Three strictly correlated electrons in a row of two model atoms

On a continuous line, the density ρ is a sum of normalized peaks, with weights 1.9 for exp(−3|x|) and 1.1 for exp(−1.5|x − 3|). Pairs at distance d repel with w = 1/d. V is the least mean repulsion of any plan, a joint distribution of the three positions with density ρ.

Bounds on the repulsion are rounded outwards (lower ones down, upper ones up), but the terms of a sum to the nearest. Gaps come from the printed numbers.

Let N(x) be the mean number to the left of x. For falling, convex w, Seidl's plan is optimal (Colombo, De Pascale and Di Marino): draw t uniformly from (0, 1), and put the electrons where N(x) = t, t + 1 and t + 2. It keeps the count in every interval as steady as whole numbers allow. Here the electrons' territories meet at x = 0.02 and 1.89.

To bound its energy, cut t into K equal slices. Since w is convex, a pair's mean repulsion in a slice is at least w at its mean distance (Jensen), and at most the chord of w there, drawn across all distances that the positions' ranges allow (w at the least, if they are unbounded). For K = 5, with the chords from unrounded positions:
t | ranges of the positions | mean positions | repulsion ≥ | ≤
0 to 0.2 | −∞ to −0.52, 0.02 to 0.10, 1.89 to 2.60 | −0.862, 0.055, 2.301 | 1.091 + 0.316 + 0.445 ≥ 1.85 | 2.73
0.2 to 0.4 | −0.52 to −0.29, 0.10 to 0.21, 2.60 to 2.94 | −0.394, 0.150, 2.781 | 1.838 + 0.315 + 0.380 ≥ 2.53 | 2.73
0.4 to 0.6 | −0.29 to −0.16, 0.21 to 0.37, 2.94 to 3.21 | −0.219, 0.284, 3.068 | 1.988 + 0.304 + 0.359 ≥ 2.65 | 2.84
0.6 to 0.8 | −0.16 to −0.06, 0.37 to 0.70, 3.21 to 3.67 | −0.105, 0.510, 3.417 | 1.626 + 0.284 + 0.344 ≥ 2.25 | 2.46
0.8 to 1 | −0.06 to 0.02, 0.70 to 1.89, 3.67 to ∞ | −0.021, 1.195, 4.341 | 0.822 + 0.229 + 0.318 ≥ 1.36 | 1.90

Averaging over the slices, with the last upper bound standing for V in gap/V:
K | V ≥ | V ≤ | gap/V | time
1 | 1.96 | no bound | – | 0.01 s
2 | 1.98 | 4.58 | 120% | 0.01 s
5 | 2.128 | 2.532 | 19% | 0.02 s
20 | 2.167 | 2.202 | 1.6% | 0.06 s
100 | 2.17089 | 2.17368 | 0.13% | 0.2 s
500 | 2.17118 | 2.17149 | 0.014% | 1 s

The dual certificate is the Kantorovich potential u, whose slope at x is the leftward force from the other electrons when one is at x. With u(−∞) = 0, uncertified and from unrounded positions:
x | ρ | N(x) | the others | u′ | u
−1.5 | 0.033 | 0.011 | 0.0, 2.0 | 0.52 | 0.95
−1 | 0.14 | 0.049 | 0.0, 2.1 | 1.04 | 1.32
−0.5 | 0.64 | 0.215 | 0.1, 2.6 | 2.83 | 2.19
0 | 2.9 | 0.956 | 1.6, 4.7 | 0.45 | 3.81
0.5 | 0.66 | 1.701 | −0.1, 3.4 | −2.62 | 2.33
1 | 0.18 | 1.880 | 0.0, 4.0 | −0.84 | 1.56
1.5 | 0.12 | 1.947 | 0.0, 4.6 | −0.34 | 1.29
2 | 0.19 | 2.020 | −1.3, 0.0 | −0.35 | 1.15
2.5 | 0.39 | 2.159 | −0.6, 0.1 | −0.27 | 0.99
3 | 0.83 | 2.450 | −0.3, 0.2 | −0.23 | 0.87
3.5 | 0.39 | 2.740 | −0.1, 0.6 | −0.19 | 0.76
4 | 0.18 | 2.877 | 0.0, 1.0 | −0.17 | 0.67
4.5 | 0.087 | 2.942 | 0.0, 1.5 | −0.16 | 0.59
5 | 0.041 | 2.973 | 0.0, 1.7 | −0.13 | 0.52
5.5 | 0.019 | 2.987 | 0.0, 1.8 | −0.11 | 0.46

Moving the peaks, with their shapes fixed (K = 200):
centres | V ≥ | V ≤
0, 1.5 | 2.9704 | 2.9718
0, 2.25 | 2.4532 | 2.4545
0, 4.5 | 1.90297 | 1.90394
0, 6 | 1.7807 | 1.7818